Raising a lower bound with T1 and T2 operators, a few at a time: two C–H σ bonds and one lone pair of dimethyl peroxide with its O3–C4 bond stretched to 3.10 Å

Dimethyl peroxide (C₂H₆O₂, SMILES COOC, with its heavy atoms numbered from the left), with its O3–C4 bond stretched from 1.40 to 3.10 Å. Bond lengths in Å: C4–H8, C4–H9 1.09. We keep 6 electrons in 5 delocalized RHF/6-31G orbitals, named by their main parts, and freeze the other 28. Filled in the mean field: 1 = σ(C4–H8) + σ(C4–H9), 2 = σ(C4–H8) − σ(C4–H9), 3 = p(O3). Empty: 4 = σ*(C4–H9) + σ*(C4–H8), 5 = σ*(C4–H9) − σ*(C4–H8).

Let a_p and b_p remove an up and a down electron from orbital p, and E_pq = a_p†a_q + b_p†b_q. Then H = Σ h_pq E_pq + ½ Σ (pq|rs) (E_pq E_rs − δ_qr E_ps) is defined by these rounded integrals, with h_pq = h_qp and (pq|rs) = (qp|rs) = (rs|pq). Any others are set to zero. That can drop small repulsion integrals, apart from their mean field, which we add to h. With that and the rounding, this H is only a model of the active space. Energies are in millihartree.
h11 = −2756, h22 = −2436, h33 = −1873, h44 = −1712, h55 = −1670, h12 = −5, h13 = 4, h14 = −253, h15 = 16, h23 = −4, h24 = 14, h25 = 154, h34 = 2, h35 = 2, h45 = 2
(11|11) = 611, (11|22) = 538, (11|33) = 157, (11|44) = 548, (11|55) = 518, (22|22) = 536, (22|33) = 157, (22|44) = 500, (22|55) = 523, (33|33) = 791, (33|44) = 153, (33|55) = 156, (44|44) = 532, (44|55) = 497, (55|55) = 540
(12|12) = 140, (14|14) = 111, (15|15) = 53, (24|24) = 72, (25|25) = 121, (45|45) = 117
(11|12) = 2, (11|13) = −2, (11|14) = 92, (11|15) = −6, (11|23) = 2, (11|24) = −3, (11|25) = −28, (11|45) = −3, (22|13) = −2, (22|14) = 42, (22|15) = −3, (22|23) = 2, (22|24) = −3, (22|25) = −41, (22|45) = 2, (33|12) = 2, (33|13) = 2, (33|14) = 10, (33|23) = −3, (33|24) = −2, (33|25) = −13, (33|34) = −2, (33|35) = −2, (44|12) = −15, (44|13) = −2, (44|14) = 53, (44|15) = −10, (44|23) = 2, (44|24) = 9, (44|45) = 13, (55|12) = 15, (55|13) = −2, (55|14) = 37, (55|15) = 4, (55|23) = 2, (55|24) = −13, (55|25) = −43, (55|45) = −13
(12|14) = 2, (12|15) = 31, (12|24) = −57, (12|25) = 4, (12|45) = −113, (14|15) = −5, (14|24) = −9, (14|25) = −82, (14|45) = −4, (15|24) = −55, (15|25) = 9, (15|45) = −48, (24|25) = 4, (24|45) = 71, (25|45) = −7

E₀ is the lowest energy of this finite-basis H for N↑ = 3 up and N↓ = 3 down electrons. Write u_p = a_p†a_p and d_p = b_p†b_p for the occupations. ⟨H⟩ is linear in the moments, the expectation values of normal-ordered products, which make up the reduced density matrices (RDMs). As H is real, we can take the state to be real, so that a product and its adjoint have the same moment. We also average every state over exchanging up and down, so that ⟨d1⟩ = ⟨u1⟩ and so on. Minimizing ⟨H⟩ over all values of the moments that meet a chosen set of necessary conditions is a semidefinite program, and gives a lower bound (the variational 2-RDM method, or bootstrap).

The N-representability conditions that we impose are:
- Sum rules: ⟨(N↑ − 3)X⟩ = ⟨(N↓ − 3)X⟩ = 0, where X is 1, a_p†a_q or b_p†b_q.
- The square O†O has ⟨O†O⟩ ≥ 0 for every real combination O of the operators in a chosen basis, so that their moment matrix ⟨A†B⟩ is positive semidefinite. It has a block for each way of changing N↑ and N↓, up to exchanging them: a†a (with b†b and 1), a†b, aa, ba, a†a†, a†b†, a and a†. Complete blocks give the P (pair), Q (hole pair) and G (particle–hole) conditions.

For a cubic operator O, the three-body terms cancel in the anticommutator {O†, O} = O†O + OO†, which we take as its square. So ⟨{O†, O}⟩ ≥ 0 is one more condition on the same moments (Erdahl). Cubic operators in the basis get blocks of their own, with entries ⟨{A†, B}⟩. The blocks are a†aa (with b†ba) and b†aa, which if complete give the T2 condition, and aaa and baa, which give T1.

This H is small enough to diagonalize, so we do that first. To make a trial state, we take the main kets of the exact lowest state, and optimize and round their amplitudes. This trial state, which we don't normalize, gives an upper bound. In its kets, pq creates the singlet pair a_p†b_q† + a_q†b_p†, and pp creates a_p†b_p†.
ψ = 1000|11 22 33⟩ − 74|11 33 55⟩ − 56|22 33 44⟩ − 46|11 33 44⟩ − 37|12 33 45⟩ − 25|22 33 55⟩ + 9|33 44 55⟩ + 8|14 25 33⟩ − 6|12 33 44⟩ + 5|12 33 55⟩ − 3|14 22 33⟩ + 3|22 33 45⟩ + 2|11 25 33⟩ − 2|11 33 45⟩
Its energy is U ≈ −9096.212, and its correlation energy, counted from its first ket, is 32. The orbitals hold 1.99, 1.98, 2.00, 0.02 and 0.02 electrons, each rounded separately. By the gap we mean U minus the lower bound, and by a gain or loss a rise or fall of the lower bound. We also use E₀ to judge our progress and decide when to stop.

We start with every linear and quadratic operator in the basis. The bound is then −9097.122.

At each step we look for single operators or small groups that would rule out the current minimizer, and shortlist them, mainly by cheap estimates that use ψ. We try each candidate by solving again, and keep the one that raises the bound most per operator. Those that we show or work through are picked afterwards: the winner, and a sample that favours large gains and violations. Choices are made before rounding, and ties or very near ties are broken arbitrarily. Gains, losses and computed bounds follow from the rounded gaps, so a very small gain or loss shows as zero. Moments, matrix entries, weights and other diagnostics are each rounded from unrounded values, so they can disagree in the last digits, or show as zero when small. Numbers are computed in floating point unless they are called proved. Proved bounds are rounded outwards, and the windows between them come from the printed numbers, as do percentages. By the minimizer we mean the optimal moments, taken near their analytic centre if they aren't unique.

The dual solution is a certificate: it writes ⟨H⟩ as the bound plus nonnegative terms, such as weighted squares. A term's slack is its value in ψ, so the slacks add up to the gap and show where the bound, or ψ, falls short. In a tight certificate, an operator's square can therefore have a large weight only if the operator nearly annihilates ψ. A certificate's split into squares isn't unique, so squares that we quote in different places can come from different splits. If a square averages to −v at the minimizer, forcing it up to zero should raise the bound by about kv²/2, where k is its stiffness. A new operator often gains more than that, since it allows other squares too. One extra solve gives the stiffness of every square: 1/k = gᵀ(∇²Φ)⁻¹g, where g is the gradient of that average with respect to the independent moments, and Φ = −μ Σ log det is the interior-point solver's barrier, summed over the blocks and scalar inequalities, at the central path's point with μ = gap/200.

Step 1. The gap is 0.910. We try 12 candidates, and show 9.
Terms with most slack, taking at most one from each block: the square of a1†a2 + b1†b2 − 0.86 a4†a5 − 0.91 + … with weight 250 has 0.36; the square of a2†b4 − 0.88 a1†b5 − 0.76 a5†b4 − 0.65 a4†b5 + … with weight 124 has 0.11.
(a) The minimizer has ⟨u5d5⟩ = 0.0075 (0.0061 in ψ). For A = b5†a5a1 and B = b5†a4a2,
⟨{A†, A}⟩ = ⟨u5⟩ + ⟨u1u5⟩ − ⟨u1d5⟩ − ⟨u5d5⟩ = 0.0031
⟨{A†, B}⟩ = ⟨a1†a5†a4a2⟩ = 0.00602, ⟨{B†, B}⟩ = ⟨u5⟩ + ⟨u2u4⟩ − ⟨u2d5⟩ − ⟨u4d5⟩ = 0.0092
So O = A − 0.6B has ⟨{O†, O}⟩ = −0.00081, against 0.00013 in ψ.
Adding b5†a5a1 and b5†a4a2 would give the enlarged matrix the lowest eigenvalue −0.00056, whose eigenvector's square has stiffness 1800000, which suggests a gain of 0.28. They gain 0.337, though neither helps alone.
(b) The minimizer has ⟨u4d4⟩ = 0.0060 (0.0053 in ψ) and ⟨a1†a5†a4a2⟩ = 0.00602 (0.00578 in ψ; coefficient −124 in ⟨H⟩, counting every term with this moment). For A = b4†a4a2 and B = b4†a5a1,
⟨{A†, A}⟩ = ⟨u4⟩ + ⟨u2u4⟩ − ⟨u2d4⟩ − ⟨u4d4⟩ = 0.0032
⟨{A†, B}⟩ = ⟨a1†a5†a4a2⟩ = 0.00602, ⟨{B†, B}⟩ = ⟨u4⟩ + ⟨u1u5⟩ − ⟨u1d4⟩ − ⟨u4d5⟩ = 0.0092
So O = A − 0.6B has ⟨{O†, O}⟩ = −0.00071, against 0.00013 in ψ.
Adding b4†a5a1 and b4†a4a2 would give eigenvalue −0.00056 and stiffness 1900000, so we expect 0.30. They gain 0.343, though neither helps alone.
Gains from other candidates: b2†a2a1 → 0.003; b4†a5a4 → 0.003; b4a4a1, b5a5a1 and b5a4a2 → 0.443; b1a5a1 and b1a4a2 → 0.317; b4a5a1 and b4a4a2 → 0.343; b5a5a1 and b5a4a2 → 0.337; b2a5a4 → 0.003.
We keep b4†a5a1 and b4†a4a2. Since b4†a5a1 takes an electron from the nearly empty orbital 5, and its adjoint puts an electron into the nearly full orbital 1, both nearly annihilate ψ, and its square averages to only 0.0085 there. The new certificate has b4†a5a1 in the square of b4†a4a2 − 0.67 b4†a5a1, with weight 681.

Step 2. The gap is 0.567. We try 22 candidates, and show 8.
(a) The minimizer has ⟨u5⟩ = 0.0103 (0.0095 in ψ) and ⟨a4†b4†b5a5⟩ = 0.0050 (0.0047 in ψ; coefficient 234 in ⟨H⟩). For A = b5a5a2, B = b4a4a2 and C = b5a4a1,
⟨{A†, A}⟩ = 1 − ⟨u2⟩ − 2⟨u5⟩ + ⟨u2u5⟩ + ⟨u2d5⟩ + ⟨u5d5⟩ = 0.0022
⟨{A†, B}⟩ = ⟨a4†b4†b5a5⟩ = 0.0050, ⟨{B†, B}⟩ = 1 − ⟨u2⟩ − 2⟨u4⟩ + ⟨u2u4⟩ + ⟨u2d4⟩ + ⟨u4d4⟩ = 0.0089
⟨{A†, C}⟩ = ⟨a1†a4†a5a2⟩ = 0.0022, ⟨{B†, C}⟩ = ⟨a1†b5†b4a2⟩ = 0.0049, ⟨{C†, C}⟩ = 1 − ⟨u1⟩ − ⟨u4⟩ − ⟨u5⟩ + ⟨u1u4⟩ + ⟨u1d5⟩ + ⟨u4d5⟩ = 0.0024
So O = A − 0.8B + 0.6C has ⟨{O†, O}⟩ = −0.0013, against 0.00023 in ψ.
Adding b5a4a1, b4a4a2 and b5a5a2 would give eigenvalue −0.00071 and stiffness 510000, so we expect 0.13. They gain 0.145, though none of them helps alone.
(b) The minimizer has ⟨u5d5⟩ = 0.0073 (0.0061 in ψ). For A = b5†a5a2 and B = b4†a5a1,
⟨{A†, A}⟩ = ⟨u5⟩ + ⟨u2u5⟩ − ⟨u2d5⟩ − ⟨u5d5⟩ = 0.00242
⟨{A†, B}⟩ = −⟨a1†b5†b4a2⟩ = −0.00488, ⟨{B†, B}⟩ = ⟨u4⟩ + ⟨u1u5⟩ − ⟨u1d4⟩ − ⟨u4d5⟩ = 0.0089
So O = A + 0.5B has ⟨{O†, O}⟩ = −0.00024, against 0.000082 in ψ.
Adding b5†a5a2 would give eigenvalue −0.00030 and stiffness 410000, so we expect 0.018. It gains 0.023.
(c) The minimizer has ⟨u5⟩ = 0.0103 (0.0095 in ψ) and ⟨u2d4⟩ = 0.00421 (0.00454 in ψ). For A = b2a5a4,
⟨{A†, A}⟩ = 1 − ⟨u2⟩ − ⟨u4⟩ − ⟨u5⟩ + ⟨u2d4⟩ + ⟨u2d5⟩ + ⟨u4u5⟩ = −0.00019
So O = A has ⟨{O†, O}⟩ = −0.00019, against 0.00013 in ψ.
Adding b2a5a4 would give eigenvalue −0.00019 and stiffness 780000, so we expect 0.014. It gains 0.012.
Gains from other candidates: b4†b2a5 and b5†b2a4 → 0.056; b4†b2a5, b5†b2a4 and b5†b1a5 → 0.127; b1†a2a1 → 0.004; b4†a5a4 → 0.004; b5†a4a1 → 0.102.
We keep b5†a4a1. Since b5†a4a1 takes an electron from the nearly empty orbital 4, and its adjoint puts an electron into the nearly full orbital 1, both nearly annihilate ψ, and its square averages to only 0.0028 there. The new certificate has b5†a4a1 in the square of b4†a4a2 − 0.79 b4†a5a1 − 0.24 b5†a4a1, with weight 604.

Step 3. The gap is 0.465. We try 25 candidates, and show 9.
Slack in each block or other part of the certificate, leaving out any that rounds to zero: a†a 0.268, a†b 0.032, ba 0.083, a†a† 0.017, a†b† 0.020, b†aa 0.045.
The minimizer has ⟨u5d5⟩ = 0.0075 (0.0061 in ψ). For A = b5†a5a2 and B = b4†a5a1,
⟨{A†, A}⟩ = ⟨u5⟩ + ⟨u2u5⟩ − ⟨u2d5⟩ − ⟨u5d5⟩ = 0.00164
⟨{A†, B}⟩ = −⟨a1†b5†b4a2⟩ = −0.00447, ⟨{B†, B}⟩ = ⟨u4⟩ + ⟨u1u5⟩ − ⟨u1d4⟩ − ⟨u4d5⟩ = 0.0091
So O = A + 0.5B has ⟨{O†, O}⟩ = −0.00056, against 0.000082 in ψ.
Adding b5†a5a2 would give eigenvalue −0.00053 and stiffness 540000, so we expect 0.076. It gains 0.069.
Other candidates:
add | lowest eigenvector of the enlarged matrix | eigenvalue −v | eigenvector's square in ψ | k | kv²/2 | gain
b5†b2a4, b5†b1a5 | 0.9 b5†b1a5 − 0.4 b5†b2a4 | −0.00045 | 0.00023 | 300000 | 0.030 | 0.029
b1†a2a1 | 0.8 b1†a2a1 − 0.5 b4†a5a1 + 0.4 b4†a4a2 − 0.2 b5†a4a1 | −0.00031 | 0.000031 | 1100000 | 0.053 | 0.040
b2†a5a2 | 0.8 b4†a4a2 − 0.6 b4†a5a1 − 0.2 b5†a4a1 − 0.1 b2†a5a2 | −0.000016 | 0.000063 | 19000000 | 0.002 | 0.007
b4†a5a4 | 0.7 b4†a5a4 + 0.5 b4†a4a2 − 0.5 b4†a5a1 − 0.2 b5†a4a1 | −0.00017 | 0.000083 | 460000 | 0.007 | 0.009
b5†a5a1 | 0.7 b5†a4a1 + 0.6 b4†a5a1 − 0.4 b4†a4a2 − 0.2 b5†a5a1 | −0.000068 | 0.0000095 | 1400000 | 0.003 | 0.010
b5†a4a2 | 0.6 b4†a5a1 + 0.6 b5†a4a1 − 0.5 b4†a4a2 − 0.09 b5†a4a2 | −0.000051 | 0.0000020 | 3600000 | 0.005 | 0.012
b5a4a1, b4a4a2 | 0.9 b5a4a1 − 0.4 b4a4a2 | −0.00045 | 0.00010 | 520000 | 0.053 | 0.047
b5a5a1, b4a5a2 | 0.9 b4a5a2 − 0.4 b5a5a1 | −0.00046 | 0.00011 | 420000 | 0.044 | 0.049
We keep b5†a5a2.

Step 4. The gap is 0.396. We try 22 candidates, and show 6.
The minimizer has ⟨u5d5⟩ = 0.0071 (0.0061 in ψ) and ⟨a1†a4†a5a2⟩ = 0.00235 (0.00255 in ψ; coefficient −232 in ⟨H⟩). For A = b4†a4a2, B = b5†a5a2, C = b5†a4a1 and D = b2†a4a1,
⟨{A†, A}⟩ = ⟨u4⟩ + ⟨u2u4⟩ − ⟨u2d4⟩ − ⟨u4d4⟩ = 0.003928
⟨{A†, B}⟩ = −⟨a4†b5†b4a5⟩ = −0.003141, ⟨{B†, B}⟩ = ⟨u5⟩ + ⟨u2u5⟩ − ⟨u2d5⟩ − ⟨u5d5⟩ = 0.002552
⟨{A†, C}⟩ = −⟨a1†b4†b5a2⟩ = −0.003024, ⟨{B†, C}⟩ = ⟨a1†a4†a5a2⟩ = 0.002351, ⟨{C†, C}⟩ = ⟨u5⟩ + ⟨u1u4⟩ − ⟨u1d5⟩ − ⟨u4d5⟩ = 0.00245
⟨{A†, D}⟩ = −⟨a1†b4†b2a2⟩ = 0.00033, ⟨{B†, D}⟩ = 0, ⟨{C†, D}⟩ = ⟨a2†a5⟩ − ⟨d1a2†a5⟩ − ⟨d4a2†a5⟩ = 0.00013, ⟨{D†, D}⟩ = ⟨u2⟩ + ⟨u1u4⟩ − ⟨u1d2⟩ − ⟨u2d4⟩ = 0.0024
So O = A + 0.7B + 0.6C − 0.2D has ⟨{O†, O}⟩ = −0.000058, against 0.00018 in ψ.
Adding b2†a4a1 would give eigenvalue −0.000035 and stiffness 8200000, so we expect 0.005. It gains 0.008.
Other candidates:
add | eigenvector | −v | in ψ | k | kv²/2 | gain
b1†a2a1 | 0.8 b1†a2a1 + 0.5 b4†a4a2 − 0.4 b4†a5a1 + 0.06 b5†a4a1 + … | −0.00020 | 0.000048 | 1300000 | 0.026 | 0.051
b1†a2a1, b1†a5a4, b2†a5a2 | 0.7 b1†a2a1 + 0.5 b4†a4a2 − 0.4 b4†a5a1 − 0.2 b5†a5a2 + … | −0.00033 | 0.000044 | 1400000 | 0.076 | 0.137
b1†a5a1 | 0.7 b4†a4a2 + 0.6 b5†a5a2 + 0.3 b5†a4a1 + 0.07 b1†a5a1 + … | −0.000021 | 0.000044 | 11000000 | 0.002 | 0.005
b2†a2a1 | 0.9 b2†a2a1 + 0.4 b5†a4a1 + 0.3 b4†a5a1 + 0.1 b5†a5a2 | −0.00021 | 0.000033 | 810000 | 0.018 | 0.034
b4a4a1, b2a5a4 | b2a5a4 + 0.2 b4a4a1 | −0.00030 | 0.000022 | 960000 | 0.043 | 0.046
We keep b1†a2a1.

Step 5. The gap is 0.345. We try 23 candidates.
Slack by part: a†a 0.210, a†b 0.013, ba 0.011, a†a† 0.015, a†b† 0.028, b†aa 0.068.
As a check, we then solve for each operator not yet in block b†aa, with these gains: b1†a3a1 → 0.000; b1†a4a1 → 0.001; b1†a5a1 → 0.014; b1†a3a2 → 0.000; b1†a4a2 → 0.011; b1†a5a2 → 0.000; b1†a4a3 → 0.000; b1†a5a3 → 0.000; b1†a5a4 → 0.056; b2†a2a1 → 0.024; b2†a3a1 → 0.000; b2†a4a1 → 0.033; b2†a5a1 → 0.000; b2†a3a2 → 0.000; b2†a4a2 → 0.000; b2†a5a2 → 0.018; b2†a4a3 → 0.000; b2†a5a3 → 0.000; b2†a5a4 → 0.021; b3†a2a1 → 0.000; b3†a3a1 → 0.000; b3†a4a1 → 0.000; b3†a5a1 → 0.000; b3†a3a2 → 0.000; b3†a4a2 → 0.000; b3†a5a2 → 0.000; b3†a4a3 → 0.000; b3†a5a3 → 0.000; b3†a5a4 → 0.000; b4†a2a1 → 0.014; b4†a3a1 → 0.000; b4†a4a1 → 0.031; b4†a3a2 → 0.000; b4†a5a2 → 0.024; b4†a4a3 → 0.000; b4†a5a3 → 0.000; b4†a5a4 → 0.014; b5†a2a1 → 0.000; b5†a3a1 → 0.000; b5†a5a1 → 0.028; b5†a3a2 → 0.000; b5†a4a2 → 0.036; b5†a4a3 → 0.000; b5†a5a3 → 0.000; b5†a5a4 → 0.000.
The best of these is also the best of our candidates. We keep b1†a5a4.

Step 6. The gap is 0.289. We try 21 candidates, and show 10.
(a) The minimizer has ⟨u1a2†a5⟩ = −0.0014 (0.0017 in ψ; coefficient −236 in ⟨H⟩). For A = b4a2a1, B = b2a5a2 and C = b4a5a1,
⟨{A†, A}⟩ = 1 − ⟨u1⟩ − ⟨u2⟩ − ⟨u4⟩ + ⟨u1u2⟩ + ⟨u1d4⟩ + ⟨u2d4⟩ = 0.00010
⟨{A†, B}⟩ = −⟨a1†b4†b2a5⟩ = −0.00060, ⟨{B†, B}⟩ = 1 − 2⟨u2⟩ − ⟨u5⟩ + ⟨u2u5⟩ + ⟨u2d2⟩ + ⟨u2d5⟩ = 0.0023
⟨{A†, C}⟩ = −⟨a2†a5⟩ + ⟨u1a2†a5⟩ + ⟨d4a2†a5⟩ = −0.00064, ⟨{B†, C}⟩ = ⟨a1†b4†b2a2⟩ = −0.0006, ⟨{C†, C}⟩ = 1 − ⟨u1⟩ − ⟨u4⟩ − ⟨u5⟩ + ⟨u1u5⟩ + ⟨u1d4⟩ + ⟨u4d5⟩ = 0.0041
So O = A + 0.3B + 0.2C has ⟨{O†, O}⟩ = −0.00022, against 0.00014 in ψ.
Adding b4a2a1, b4a5a1 and b2a5a2 would give eigenvalue −0.00019 and stiffness 1000000, so we expect 0.018. They gain 0.025, though none of them helps alone.
(b) The minimizer has ⟨d1a2†a5⟩ = −0.0009 (0.0018 in ψ; coefficient −112 in ⟨H⟩). For A = b1†a2a1, B = b2†a4a1 and C = b5†a4a1,
⟨{A†, A}⟩ = ⟨u1⟩ + ⟨u1u2⟩ − ⟨u1d1⟩ − ⟨u1d2⟩ = 0.00016
⟨{A†, B}⟩ = −⟨a1†b4†b2a2⟩ = 0.00060, ⟨{B†, B}⟩ = ⟨u2⟩ + ⟨u1u4⟩ − ⟨u1d2⟩ − ⟨u2d4⟩ = 0.0023
⟨{A†, C}⟩ = −⟨a1†b4†b2a5⟩ = −0.00060, ⟨{B†, C}⟩ = ⟨a2†a5⟩ − ⟨d1a2†a5⟩ − ⟨d4a2†a5⟩ = 0.0001, ⟨{C†, C}⟩ = ⟨u5⟩ + ⟨u1u4⟩ − ⟨u1d5⟩ − ⟨u4d5⟩ = 0.0023
So O = A − 0.3B + 0.3C has ⟨{O†, O}⟩ = −0.00016, against 0.00021 in ψ.
Adding b2†a4a1 would give eigenvalue −0.00025 and stiffness 980000, so we expect 0.031. It gains 0.048.
Gains from other candidates: b2†a2a1 → 0.033; b2†a4a1 and b4†a5a4 → 0.072; b2†a5a4 → 0.018; b4†a2a1 → 0.020; b4†a4a1 → 0.031; b4†a5a2 → 0.037; b4†a5a4 → 0.031; b5†a4a2 → 0.040.
We keep b2†a4a1. The new certificate has b2†a4a1 in the square of b4†a4a2 + 0.96 b1†a2a1 + 0.39 b5†a4a1 − 0.14 b2†a4a1 + …, with weight 239.

Step 7. The gap is 0.241. We try 21 candidates, and show 10.
Terms with most slack: the square of a2†a4 + b2†b4 − 0.66 a1†a5 − 0.66 b1†b5 + … with weight 200 has 0.09; the square of b4†a5a1 − 0.66 b4†a4a2 + 0.64 b5†a5a2 + 0.56 b5†a4a1 + … with weight 332 has 0.025.
(a) The minimizer has ⟨u4d5⟩ = 0.0038 (0.0034 in ψ) and ⟨u1d5⟩ = 0.00716 (0.00682 in ψ). For A = b5†a4a1, B = b4†a5a1 and C = b4†a5a2,
⟨{A†, A}⟩ = ⟨u5⟩ + ⟨u1u4⟩ − ⟨u1d5⟩ − ⟨u4d5⟩ = 0.00229
⟨{A†, B}⟩ = −⟨a4†b4†b5a5⟩ = −0.00441, ⟨{B†, B}⟩ = ⟨u4⟩ + ⟨u1u5⟩ − ⟨u1d4⟩ − ⟨u4d5⟩ = 0.00880
⟨{A†, C}⟩ = 0, ⟨{B†, C}⟩ = ⟨u5a1†a2⟩ − ⟨d4a1†a2⟩ = −0.00135, ⟨{C†, C}⟩ = ⟨u4⟩ + ⟨u2u5⟩ − ⟨u2d4⟩ − ⟨u4d5⟩ = 0.0025
So O = A + 0.5B + 0.3C has ⟨{O†, O}⟩ = −0.00010, against 0.00014 in ψ.
Adding b4†a5a2 would give eigenvalue −0.00014 and stiffness 3600000, so we expect 0.035. It gains 0.037.
(b) For A = b2†a2a1,
⟨{A†, A}⟩ = ⟨u2⟩ + ⟨u1u2⟩ − ⟨u1d2⟩ − ⟨u2d2⟩ = −0.00012
So O = A has ⟨{O†, O}⟩ = −0.00012, against 0.00013 in ψ.
Adding b2†a2a1 would give eigenvalue −0.00027 and stiffness 540000, so we expect 0.020. It gains 0.033.
(c) The minimizer has ⟨u4d5⟩ = 0.0038 (0.0034 in ψ) and ⟨u1d5⟩ = 0.00716 (0.00682 in ψ). For A = b5†a4a1, B = b4†a5a1 and C = b5†a4a2,
⟨{A†, A}⟩ = ⟨u5⟩ + ⟨u1u4⟩ − ⟨u1d5⟩ − ⟨u4d5⟩ = 0.00229
⟨{A†, B}⟩ = −⟨a4†b4†b5a5⟩ = −0.00441, ⟨{B†, B}⟩ = ⟨u4⟩ + ⟨u1u5⟩ − ⟨u1d4⟩ − ⟨u4d5⟩ = 0.00880
⟨{A†, C}⟩ = ⟨u4a1†a2⟩ − ⟨d5a1†a2⟩ = 0.00134, ⟨{B†, C}⟩ = 0, ⟨{C†, C}⟩ = ⟨u5⟩ + ⟨u2u4⟩ − ⟨u2d5⟩ − ⟨u4d5⟩ = 0.009
So O = A + 0.5B − 0.1C has ⟨{O†, O}⟩ = −0.00010, against 0.000091 in ψ.
Adding b5†a4a2 would give eigenvalue −0.00016 and stiffness 3000000, so we expect 0.038. It gains 0.038.
Gains from other candidates: b2†a5a4 → 0.021; b4†a2a1 → 0.001; b4†a4a1 → 0.025; b4†a5a4 → 0.024; b4a4a1 and b2a5a4 → 0.021; b5a5a1 and b2a5a4 → 0.023; b2a5a4 → 0.003.
We keep b5†a4a2.

Step 8. The gap is 0.203. We try 20 candidates, and show 8.
(a) The minimizer has ⟨u2d5⟩ = 0.00237 (0.00270 in ψ) and ⟨u5⟩ = 0.00984 (0.00953 in ψ). For A = b2a5a4 and B = b5a5a1,
⟨{A†, A}⟩ = 1 − ⟨u2⟩ − ⟨u4⟩ − ⟨u5⟩ + ⟨u2d4⟩ + ⟨u2d5⟩ + ⟨u4u5⟩ = −0.00008
⟨{A†, B}⟩ = ⟨a1†b5†b2a4⟩ = −0.0012, ⟨{B†, B}⟩ = 1 − ⟨u1⟩ − 2⟨u5⟩ + ⟨u1u5⟩ + ⟨u1d5⟩ + ⟨u5d5⟩ = 0.009
So O = A + 0.1B has ⟨{O†, O}⟩ = −0.00023, against 0.000009 in ψ.
Adding b5a5a1 and b2a5a4 would give eigenvalue −0.00024 and stiffness 800000, so we expect 0.023. They gain 0.035, and separately they gain 0.000 and 0.006.
(b) For A = b2†a2a1 and B = b5†a4a2,
⟨{A†, A}⟩ = ⟨u2⟩ + ⟨u1u2⟩ − ⟨u1d2⟩ − ⟨u2d2⟩ = −0.00008
⟨{A†, B}⟩ = ⟨a1†b5†b2a4⟩ = −0.0012, ⟨{B†, B}⟩ = ⟨u5⟩ + ⟨u2u4⟩ − ⟨u2d5⟩ − ⟨u4d5⟩ = 0.009
So O = A + 0.1B has ⟨{O†, O}⟩ = −0.00023, against 0.000009 in ψ.
Adding b2†a2a1 would give eigenvalue −0.00025 and stiffness 750000, so we expect 0.023. It gains 0.036.
Gains from other candidates: b1†a4a1, b2†a2a1 and b2†a5a1 → 0.044; b4†a5a4 → 0.029; b5†a5a1 → 0.005; b5a5a1, b5a4a2 and b2a5a4 → 0.039; b5a4a2 and b4a5a2 → 0.028; b2a5a4 → 0.006.
We keep b2†a2a1.

Step 9. The gap is 0.167. We try 20 candidates, and show 7.
Slack by part: a†a 0.103, a†b 0.018, ba 0.010, a†a† 0.008, a†b† 0.016, b†aa 0.012.
Terms with most slack: the square of a2†a4 + b2†b4 − 0.59 a1†a2 − 0.59 b1†b2 + … with weight 136 has 0.065.
add | eigenvector | −v | in ψ | k | kv²/2 | gain
b1†a4a1, b2†a5a1 | 0.7 b2†a2a1 + 0.6 b1†a4a1 + 0.3 b2†a5a1 + 0.1 b5†a4a2 + … | −0.00015 | 0.000017 | 530000 | 0.006 | 0.008
b1†a5a1 | 0.7 b1†a2a1 + 0.4 b2†a4a1 + 0.4 b1†a5a1 + 0.3 b4†a4a2 + … | −0.00014 | 0.000087 | 560000 | 0.005 | 0.016
b2†a5a2 | 0.5 b1†a2a1 + 0.5 b4†a4a2 − 0.4 b2†a5a2 − 0.4 b4†a5a1 + … | −0.00018 | 0.000076 | 730000 | 0.012 | 0.034
b4†a5a2 | 0.6 b5†a4a1 − 0.5 b4†a5a2 − 0.5 b2†a2a1 − 0.4 b5†a4a2 + … | −0.0000070 | 0.0000075 | 17000000 | <0.001 | 0.003
b4†a5a4 | 0.6 b4†a5a4 − 0.5 b4†a5a1 + 0.4 b4†a4a2 − 0.4 b5†a5a2 + … | −0.00020 | 0.000012 | 500000 | 0.010 | 0.019
b5†a5a4 | 0.7 b5†a5a2 + 0.5 b4†a5a1 + 0.4 b5†a5a4 − 0.3 b4†a4a2 + … | −0.000013 | 0.000019 | 1100000 | <0.001 | 0.001
b5a2a1, b2a4a2 | b5a2a1 − 0.1 b2a4a2 | −0.000070 | 0.0000051 | 3000000 | 0.007 | 0.016
We keep b2†a5a2.

Step 10. The gap is 0.133. We try 20 candidates, and show 8.
(a) The minimizer has ⟨d4a2†a5⟩ = −0.00034 (−0.00013 in ψ; coefficient 0 in ⟨H⟩) and ⟨a1†a5†a4a2⟩ = 0.00602 (0.00578 in ψ; coefficient −124 in ⟨H⟩). For A = b4†a5a4, B = b4†a4a2, C = b4†a5a1 and D = b2†a5a2,
⟨{A†, A}⟩ = ⟨u4⟩ + ⟨u4u5⟩ − ⟨u4d4⟩ − ⟨u4d5⟩ = 0.00020
⟨{A†, B}⟩ = −⟨u4a2†a5⟩ + ⟨d4a2†a5⟩ = −0.00034, ⟨{B†, B}⟩ = ⟨u4⟩ + ⟨u2u4⟩ − ⟨u2d4⟩ − ⟨u4d4⟩ = 0.00417
⟨{A†, C}⟩ = ⟨u5a1†a4⟩ − ⟨d4a1†a4⟩ = −0.00021, ⟨{B†, C}⟩ = ⟨a1†a5†a4a2⟩ = 0.00602, ⟨{C†, C}⟩ = ⟨u4⟩ + ⟨u1u5⟩ − ⟨u1d4⟩ − ⟨u4d5⟩ = 0.00886
⟨{A†, D}⟩ = −⟨a2†b4†b2a4⟩ = 0.00059, ⟨{B†, D}⟩ = −⟨a2†b4†b5a4⟩ = 0.00015, ⟨{C†, D}⟩ = −⟨a1†b2†b4a2⟩ = 0.00001, ⟨{D†, D}⟩ = ⟨u2⟩ + ⟨u2u5⟩ − ⟨u2d2⟩ − ⟨u2d5⟩ = 0.0028
So O = A + 0.9B − 0.6C − 0.2D has ⟨{O†, O}⟩ = −0.00027, against 0.000040 in ψ.
Adding b4†a5a4 would give eigenvalue −0.00015 and stiffness 500000, so we expect 0.006. It gains 0.009.
(b) The minimizer has ⟨u1a2†a5⟩ = 0.0012 (0.0017 in ψ; coefficient −236 in ⟨H⟩). For A = b2†a5a2, B = b1†a5a1 and C = b1†a2a1,
⟨{A†, A}⟩ = ⟨u2⟩ + ⟨u2u5⟩ − ⟨u2d2⟩ − ⟨u2d5⟩ = 0.00279
⟨{A†, B}⟩ = −⟨a1†b2†b1a2⟩ = −0.003406, ⟨{B†, B}⟩ = ⟨u1⟩ + ⟨u1u5⟩ − ⟨u1d1⟩ − ⟨u1d5⟩ = 0.00418
⟨{A†, C}⟩ = ⟨a1†b2†b1a5⟩ = 0.000180, ⟨{B†, C}⟩ = ⟨u1a2†a5⟩ − ⟨d1a2†a5⟩ = −0.000370, ⟨{C†, C}⟩ = ⟨u1⟩ + ⟨u1u2⟩ − ⟨u1d1⟩ − ⟨u1d2⟩ = 0.00015
So O = A + 0.9B + 0.7C has ⟨{O†, O}⟩ = −0.00010, against 0.00011 in ψ.
Adding b1†a5a1 would give eigenvalue −0.00015 and stiffness 500000, so we expect 0.006. It gains 0.008.
Gains from other candidates: b1†a5a2 → 0.002; b2†a5a1 → 0.002; b2†a4a2 → 0.006; b2†a5a4 → 0.003; b5†a5a4 → 0.003; b5a2a1 and b2a4a2 → 0.001.
We keep b4†a5a4.

Step 11. The gap is 0.124. We try 20 candidates, and show 6.
add | eigenvector | −v | in ψ | k | kv²/2 | gain
b1†a4a1, b4†a5a2, b5†a5a4 | 0.7 b5†a5a4 − 0.3 b4†a5a2 + 0.3 b4†a5a1 + 0.3 b5†a5a2 + … | −0.00016 | 0.000004 | 550000 | 0.007 | 0.018
b1†a5a1 | 0.5 b5†a5a2 − 0.5 b1†a2a1 + 0.4 b4†a5a1 − 0.4 b1†a5a1 + … | −0.000023 | 0.0000086 | 2400000 | 0.001 | 0.002
b4†a2a1 | 0.5 b2†a4a1 + 0.5 b1†a2a1 + 0.5 b4†a4a2 − 0.018 b4†a2a1 + … | −0.000073 | 0.000029 | 2300000 | 0.006 | 0.010
b4†a5a2 | 0.7 b4†a5a2 − 0.6 b4†a5a4 + 0.4 b5†a4a2 + 0.2 b2†a5a2 + … | −0.00010 | 0.000033 | 530000 | 0.003 | 0.005
b5†a5a4 | 0.6 b5†a5a4 + 0.5 b4†a5a1 + 0.4 b5†a5a2 − 0.3 b4†a4a2 + … | −0.00010 | 0.000030 | 670000 | 0.003 | 0.005
b5a2a1, b2a4a2 | b5a2a1 − 0.1 b2a4a2 | −0.000043 | 0.0000051 | 3400000 | 0.003 | 0.005
We keep b4†a2a1.

Step 12. The gap is 0.114. We try 19 candidates, and show 7.
Terms with most slack: the square of a2†a5 + b2†b5 − 0.7 a1†a4 − 0.7 b1†b4 + … with weight 199 has 0.029; the square of a1†b4 − 0.35 a2†b5 − 0.31 a2†b4 + 0.26 a1†b5 + … with weight 351 has 0.012; the square of b5†a4a1 + 0.9 b4†a4a2 − 0.41 b5†a5a2 + 0.36 b1†a2a1 + … with weight 467 has 0.009.
add | eigenvector | −v | in ψ | k | kv²/2 | gain
b1†a5a1 | 0.5 b5†a5a2 − 0.5 b1†a5a1 − 0.4 b2†a4a1 − 0.4 b2†a5a2 + … | −0.000021 | 0.0000066 | 3200000 | 0.001 | 0.002
b1†a4a2 | 0.6 b2†a4a1 − 0.4 b5†a4a1 + 0.4 b1†a4a2 + 0.3 b1†a2a1 + … | −0.000063 | 0.0000043 | 2800000 | 0.006 | 0.007
b2†a4a2 | 0.7 b2†a4a1 − 0.5 b2†a5a2 + 0.4 b4†a4a2 − 0.1 b2†a4a2 + … | −0.000039 | 0.0000046 | 21000000 | 0.016 | 0.017
b4†a4a1 | 0.6 b4†a5a4 − 0.6 b4†a4a1 − 0.3 b2†a5a2 − 0.2 b5†a4a2 + … | −0.000054 | 0.000019 | 760000 | 0.001 | 0.004
b5†a2a1 | 0.7 b2†a2a1 − 0.5 b2†a4a1 + 0.3 b1†a2a1 + 0.005 b5†a2a1 + … | −0.000015 | 0.000018 | 22000000 | 0.002 | 0.005
b5†a5a4 | 0.6 b5†a5a4 + 0.5 b4†a5a1 + 0.4 b5†a5a2 − 0.3 b2†a4a1 + … | −0.00010 | 0.000013 | 900000 | 0.005 | 0.014
b5a2a1, b2a4a2 | b5a2a1 − 0.1 b2a4a2 | −0.000022 | 0.0000051 | 3700000 | 0.001 | 0.001
We keep b2†a4a2.

Step 13. The gap is 0.097. We try 18 candidates, and show 6.
add | eigenvector | −v | in ψ | k | kv²/2 | gain
b1†a4a1, b4†a4a1, b5†a5a4 | 0.7 b5†a5a4 + 0.4 b1†a4a1 − 0.4 b4†a4a1 + 0.3 b4†a5a1 + … | −0.00012 | 0.000015 | 830000 | 0.006 | 0.022
b1†a5a1 | 0.6 b2†a4a1 + 0.5 b1†a5a1 − 0.3 b1†a2a1 + 0.3 b2†a5a2 + … | −0.000019 | 0.0000038 | 6500000 | 0.001 | 0.006
b1†a4a2 | 0.5 b5†a4a1 − 0.4 b5†a5a2 − 0.4 b2†a5a2 − 0.4 b1†a4a2 + … | −0.000057 | 0.0000046 | 3700000 | 0.006 | 0.009
b1†a5a2 | 0.8 b2†a2a1 + 0.4 b1†a5a2 + 0.3 b2†a4a2 − 0.1 b5†a5a2 + … | −0.000055 | 0.000029 | 2300000 | 0.003 | 0.007
b5†a5a4 | 0.8 b5†a5a4 + 0.4 b4†a5a1 + 0.4 b5†a5a2 + 0.3 b5†a4a1 + … | −0.000075 | 0.0000016 | 740000 | 0.002 | 0.007
b4a5a2, b2a5a4 | b2a5a4 + 0.2 b4a5a2 | −0.000013 | 0.0000047 | 11000000 | 0.001 | 0.002
We keep b1†a4a2. The new certificate has b1†a4a2 in the square of b5†a5a2 − 0.75 b5†a4a1 + 0.51 b2†a4a1 + 0.38 b1†a4a2 − 0.21 b4†a4a2 + …, with weight 201, and its cross terms with b1†a4a2 supply 32 of the coefficient 168 of ⟨d2a1†a4⟩ in ⟨H⟩.

Step 14. The gap is 0.088. We try 15 candidates, and show 6.
add | eigenvector | −v | in ψ | k | kv²/2 | gain
b1†a4a1 | 0.7 b1†a4a1 + 0.5 b2†a4a2 + 0.4 b5†a4a1 + 0.3 b4†a5a1 + … | −0.000084 | 0.0000042 | 1600000 | 0.006 | 0.011
b1†a5a1 | 0.8 b1†a5a1 − 0.3 b1†a4a2 + 0.3 b2†a5a2 − 0.3 b5†a5a2 + … | −0.000049 | 0.0000047 | 9700000 | 0.012 | 0.018
b2†a5a1 | 0.4 b2†a2a1 − 0.4 b2†a4a2 − 0.4 b1†a2a1 + 0.2 b2†a5a1 + … | −0.0000074 | 0.0000079 | 6100000 | <0.001 | 0.001
b2†a5a4 | 0.6 b2†a5a2 + 0.4 b2†a2a1 − 0.4 b5†a4a1 + 0.006 b2†a5a4 + … | −0.000013 | 0.0000065 | 25000000 | 0.002 | 0.004
b5†a5a4 | 0.8 b5†a5a4 + 0.4 b4†a5a1 + 0.4 b5†a4a1 + 0.3 b5†a5a2 + … | −0.00010 | 0.000002 | 880000 | 0.004 | 0.011
b2a5a1, b1a5a2 | 0.8 b1a5a2 − 0.6 b2a5a1 | −0.000049 | 0.0000029 | 4500000 | 0.005 | 0.008
We keep b1†a5a1. The new certificate has b1†a5a1 in the square of b1†a5a1 − 0.64 b5†a5a2 + 0.56 b2†a4a1 − 0.48 b1†a2a1 + …, with weight 388, and its cross terms with b1†a5a1 supply −436 of the coefficient −452 of ⟨a1†b4†b5a2⟩ in ⟨H⟩.

With 15 operators added, the bound is −9096.282 and the gap is 0.070. We stop here, because little is left to gain in this way.

To judge what completing one block would gain, we can add up kv²/2 over the negative eigenvectors that it would have at the last minimizer:
block | lowest eigenvalue | Σ kv²/2 | gain
a†aa | −0.00013 | 0.071 | 0.046
b†aa | −0.000095 | 0.013 | 0.027
aaa | 0 | 0 | 0.000
baa | −0.000092 | 0.014 | 0.027
Completing every cubic block would leave a gap of 0.024.

To see which of the first 13 choices still matter, we take each out of the final basis in turn:
operators | gain when added | loss if removed now
b4†a5a1, b4†a4a2 | 0.343 | 0.073
b5†a4a1 | 0.102 | 0.026
b5†a5a2 | 0.069 | 0.044
b1†a2a1 | 0.051 | 0.019
b1†a5a4 | 0.056 | 0.027
b2†a4a1 | 0.048 | 0.044
b5†a4a2 | 0.038 | 0.011
b2†a2a1 | 0.036 | 0.018
b2†a5a2 | 0.034 | 0.011
b4†a5a4 | 0.009 | 0.009
b4†a2a1 | 0.010 | 0.014
b2†a4a2 | 0.017 | 0.019
b1†a4a2 | 0.009 | 0.021

Call an orbital full if it holds over 1.5 electrons in ψ, empty if under 0.5, and otherwise half-full. This is what the bound loses when a whole class of operators is taken out of the basis, leaving aside the constant and any linear operators:
takes electrons from | puts them into | operators | loss
full, full | full | 2 | 0.035
empty, full | full | 5 | 0.068
empty, empty | full | 1 | 0.027
full, full | empty | 1 | 0.014
empty, full | empty | 5 | 0.126
empty, empty | empty | 1 | 0.009

A cheaper search takes the candidate with the highest score per operator at each step, without trying the others. Let −v be the lowest eigenvalue that the candidate's block would have at the minimizer, and s the average in ψ of that eigenvector's square. From the same start, each score picks up to 13 operators, and stops sooner if it finds no candidate that fits. These are its picks, and the gap after each:
By the violation v: b5†a5a1 and b5†a4a2 → 0.573; b4†a5a2 → 0.467; b4†a4a1 → 0.388; b2†a2a1 → 0.327; b5†a5a4 → 0.314; b5†a5a2 → 0.287; b4†a5a1 → 0.260; b1†a2a1 → 0.226; b1†a5a2 → 0.187; b2†a5a4 → 0.127; b4†a5a4 → 0.122; b2†a5a2 → 0.116.
By the relative violation v/(v + s): b2a5a4 → 0.907; b5a4a2 → 0.905; b4a5a2 → 0.881; b5a5a1 → 0.473; b4a4a1 → 0.327; b2a2a1 → 0.253; b1a5a4 → 0.214; b4a5a1 → 0.179; b5a4a1 → 0.172; b5a2a1 → 0.161; b2a4a2 → 0.142; b1a5a2 → 0.122; b4a5a4 → 0.113.
By their product v²/(v + s): b5†a5a1 and b5†a4a2 → 0.573; b4†a5a2 → 0.467; b4†a4a1 → 0.388; b2†a2a1 → 0.327; b5†a5a4 → 0.314; b1†a2a1 → 0.283; b4†a5a1 → 0.229; b2†a5a4 → 0.159; b1†a4a1 and b2†a5a1 → 0.120; b4†a5a4 → 0.110; b1†a5a2 → 0.097.
By the estimate kv²/2, capped at gap × v/(v + s): b4†a5a2, b5†a5a1 and b5†a4a2 → 0.467; b2†a5a4 → 0.387; b2†a2a1 → 0.334; b4†a4a1 → 0.253; b4†a5a1 → 0.221; b1†a2a1 → 0.171; b2†a4a1 → 0.151; b2†a5a1 → 0.146; b2†a4a2 → 0.114; b5†a5a4 → 0.103; b5†a2a1 → 0.092.
The search above left 0.097 after 13 operators.

The sum-of-squares certificate for the conditions that we chose, rounded to rational numbers and verified in exact arithmetic, proves E₀ ≥ −9096.282. These are some of its main squares:
weight | operator | slack
439 | b5a5 + 0.76 b4a4 + 0.11 b2a2 + 0.07 b1a1 + … | 0.003
858 | b5†a5a2 + 0.43 b4†a5a1 − 0.29 b1†a5a1 − 0.18 b2†a4a1 + … | 0.002
559 | b4†a4a2 − 0.62 b4†a5a1 − 0.49 b2†a5a2 + 0.46 b2†a4a1 + … | 0.004
475 | b5†a4a1 + 0.6 b1†a2a1 + 0.54 b4†a5a1 + 0.26 b1†a5a1 + … | 0.004
399 | b2†a4a1 − 0.56 b1†a2a1 + 0.38 b1†a5a1 − 0.11 b4†a5a4 + … | 0.001
222 | b1†a5a1 − 0.62 b1†a2a1 − 0.42 b1†a4a2 + 0.4 b2†a5a2 + … | 0.001
To see why b5a5 and b2a2 go together, note that b5a5|11 33 55⟩ = b2a2|11 22 33⟩. These kets have amplitudes −74 and 1000 in ψ, so they cancel in b5a5 + 0.074 b2a2. Its square averages to 0.00069 in ψ, against 0.0061 for b5a5 alone.

With the trial state, we have proved −9096.282 ≤ E₀ ≤ −9096.211, a window of 0.071, or 0.22% of ψ's correlation energy. Our earlier diagonalization gave E₀ ≈ −9096.236, so the lower bound is off by 0.046 and the upper by 0.025.